Sums of squares for a spin-½ chain with XXZ, YIY and ZXZ terms

Each site n ∈ ℤ has a spin ½, with Pauli matrices Xₙ, Yₙ, Zₙ, and

H = Σₙ [−XₙXₙ₊₁Zₙ₊₂ + YₙYₙ₊₂ + 1.5 ZₙXₙ₊₁Zₙ₊₂].

Bound the ground-state energy per site, e, by writing H as a constant plus squares.

Bounds are rounded outwards (lower ones down, upper ones up). Gaps come from the printed numbers.

Term by term, e ≥ −3.5. Anticommuting terms do better, with a term shared among its translates where that helps: (−0.5X₁X₂Z₃ + 1.5Z₁X₂Z₃ − 0.5X₂X₃Z₄ + Y₃Y₅)² = 3.75, so e ≥ −√3.75 ≥ −1.937.

A square A†A has a nonnegative mean, and a Pauli string's lies in [−1, 1]. Write ≃ for equality once summed over translates.
A = 8 + 3Y₁Y₃ − 3Y₂Y₄ + 4Y₃Y₅ + 7Z₂X₃Z₄ − 2X₃X₄Z₅ has A†A = 151 + 48Y₁Y₃ − 48Y₂Y₄ + 64Y₃Y₅ + 24Y₁Y₅ + 42X₂X₃X₄ + 112Z₂X₃Z₄ − 32X₃X₄Z₅ − 16Z₃X₄X₅ − 18Y₁Y₂Y₃Y₄ − 24Y₂Y₃Y₄Y₅ ≃ 151 + 64Y₁Y₃ + 24Y₁Y₅ + 42X₁X₂X₃ − 32X₁X₂Z₃ − 16Z₁X₂X₃ + 112Z₁X₂Z₃ − 42Y₁Y₂Y₃Y₄.
B = 11 + 3iY₁ + 5iY₃ − Y₁Y₃ + 2Y₂Y₄ + 5Y₃Y₅ − 3X₁X₂Z₃ + 7Z₁X₂Z₃ − 7X₃X₄Z₅ has B†B = 292 + 8Y₁Y₃ + 44Y₂Y₄ + 110Y₃Y₅ − 10Y₁Y₅ − 16X₁X₂X₃ − 24X₁X₂Z₃ + 76Z₁X₂X₃ + 172Z₁X₂Z₃ − 154X₃X₄Z₅ − 70Z₃X₄X₅ + 70Z₃X₄Z₅ − 4Y₁Y₂Y₃Y₄ + 20Y₂Y₃Y₄Y₅ ≃ 292 + 162Y₁Y₃ − 10Y₁Y₅ − 16X₁X₂X₃ − 178X₁X₂Z₃ + 6Z₁X₂X₃ + 242Z₁X₂Z₃ + 16Y₁Y₂Y₃Y₄.
The summand of H is then ≃ 0.002 A†A + 0.00526 B†B − 1.83792 + 0.01988 Y₁Y₃ + 0.0046 Y₁Y₅ + 0.00016 X₁X₂X₃ + 0.00028 X₁X₂Z₃ + 0.00044 Z₁X₂X₃ + 0.00308 Z₁X₂Z₃ − 0.00016 Y₁Y₂Y₃Y₄, so e ≥ −1.86652, after subtracting the sizes of the leftover strings.

Matrix-product states of bond dimension χ give e ≤ −1.602 (χ = 2), −1.633 (χ = 4), −1.667 (χ = 8) and −1.668 (χ = 16 to 32). From its unrounded means, the best has ⟨A†A⟩ = 24 and ⟨B†B⟩ = 24.1. With their weights these contribute 0.048 + 0.127 = 0.175 to its excess of about 0.199 over −1.86652, and the leftover strings the rest. The best product state found has −1.000, which puts the correlation energy at about 0.668. Gaps to −1.668 below are fractions of that.

A semidefinite program finds the best squares built from all strings, of limited length, in a window of sites, with leftover terms of H bounded by their size:

most factors | most sites spanned | window | strings | e ≥ | gap | time
1 | 1 | 4 | 13 | −3.5 | 274% | 0.02 s
1 | 1 | 12 | 37 | −3.5 | 274% | 0.02 s
2 | 2 | 4 | 40 | −2.049 | 57% | 0.03 s
2 | 2 | 10 | 112 | −1.895 | 34% | 0.07 s
2 | 3 | 6 | 100 | −1.834 | 25% | 0.05 s
3 | 3 | 4 | 112 | −1.941 | 41% | 0.04 s
3 | 3 | 6 | 208 | −1.767 | 15% | 0.2 s
2 | 3 | 10 | 184 | −1.812 | 22% | 0.2 s
3 | 3 | 8 | 304 | −1.717 | 7.3% | 0.9 s
3 | 3 | 12 | 496 | −1.708 | 6.0% | 7 s
3 | 4 | 6 | 397 | −1.767 | 15% | 0.6 s
4 | 4 | 6 | 640 | −1.767 | 15% | 2 s

So −1.708 ≤ e ≤ −1.668. The lower bound comes from the row (3, 3, 12), by a separate certificate that is not printed.

uncertified mean | best row's optimum | trial state
XₙXₙ₊₁Zₙ₊₂ | 0.158 | 0.159
YₙYₙ₊₂ | −0.303 | −0.159
ZₙXₙ₊₁Zₙ₊₂ | −0.830 | −0.900
YₙYₙ₊₄ | 0.154 | 0.036
XₙXₙ₊₁Xₙ₊₂ | −0.235 | −0.169
ZₙXₙ₊₁Xₙ₊₂ | 0.077 | 0.142
YₙYₙ₊₁Yₙ₊₂Yₙ₊₃ | 0.205 | 0.052